Temple's inequality for a well between two plateaus

A particle on the line has H = −d²/dx² + V with V = 2 tanh⁴x + 4 tanh³x + 8 tanh²x (ħ²/2m = 1). E₀ is its lowest energy. Enclose E₀ from the mean and variance of H in simple states, with a proved bound on the next level.

Bounds are rounded outwards (lower ones down, upper ones up), ρ is rounded down, and energy variances are rounded up. Gaps and percentages come from the rounded numbers as printed.

Put t = tanh x ∈ (−1, 1), so that t′ = 1 − t² and V = 2t⁴ + 4t³ + 8t², which tends to 6 on the left and 14 on the right.

Let E₁ be the bottom of the rest of the spectrum. The Rosen–Morse potential V₀ = 70t²/9 + 14t/9 has levels eₙ = 70/9 − (7/3 − n)² − (49/81)/(7/3 − n)² while 7/3 − n > √7/3, and a continuum from 56/9. Since
  V − V₀ + 2/5 = 2t⁴ + 4t³ + 2t²/9 − 14t/9 + 2/5 = (t − 1/3)²[(t + 1)(2t + 10/3) + 19/288] + (5/32)(t + 17/45)² ≥ 0
min–max gives E₁ ≥ 815/144 − 2/5 = 3787/720.

If E₁ ≥ ρ, then (H − E₀)(H − ρ) ≥ 0, so a state of mean energy η < ρ and variance σ² gives Temple's bounds η − σ²/(ρ − η) ≤ E₀ ≤ η. Take ρ = 21/4.

For ψ = (1 + t/4)φ with φ = e^(−x/2) (sech x)^(5/2), (H − 2)ψ = (t⁵/2 + 3t⁴ + 33t³/16 − 13t²/8 − 11t/16 + 1/2)φ. Averaging over the normalized φ², (n + 5)⟨tⁿ⁺¹⟩ = n⟨tⁿ⁻¹⟩ − ⟨tⁿ⟩, so ⟨t⟩ = −1/5, ⟨t²⟩ = 1/5, ⟨t³⟩ = −3/35, ⟨t⁴⟩ = 3/35, ⟨t⁵⟩ = −1/21, ⟨t⁶⟩ = 1/21, ⟨t⁷⟩ = −1/33, ⟨t⁸⟩ = 1/33, ⟨t⁹⟩ = −3/143 and ⟨t¹⁰⟩ = 3/143. Then
  ‖ψ‖² = ⟨t²/16 + t/2 + 1⟩ = 1/80 − 1/10 + 1 = 73/80
  (ψ, (H − 2)ψ) = ⟨t⁶/8 + 5t⁵/4 + 225t⁴/64 + 53t³/32 − 115t²/64 − 9t/16 + 1/2⟩ = 1/168 − 5/84 + 135/448 − 159/1120 − 23/64 + 9/80 + 1/2 = 201/560
  ‖(H − 2)ψ‖² = ⟨t¹⁰/4 + 3t⁹ + 177t⁸/16 + 43t⁷/4 − 1583t⁶/256 − 661t⁵/64 + 359t⁴/128 + 275t³/64 − 295t²/256 − 11t/16 + 1/4⟩ = 3/572 − 9/143 + 59/176 − 43/132 − 1583/5376 + 661/1344 + 1077/4480 − 165/448 − 59/256 + 11/80 + 1/4 = 28551/160160
so η = 2 + (201/560)/(73/80) = 1223/511 and σ² = (28551/160160)/(73/80) − (201/511)² < 0.0407. Thus E₀ ≥ 1223/511 − 0.0407/(21/4 − 1223/511) > 2.3790.

So 2.3790 ≤ E₀ ≤ 2.3934, a gap of 0.60% of the zero-point energy. Numerically (uncertified) E₀ ≈ 2.38927. On the same scale the lower bound misses it by 0.43%, and the upper by 0.17%. With the numerical E₁ ≈ 5.731 for ρ, this state would give about 2.38115 (uncertified).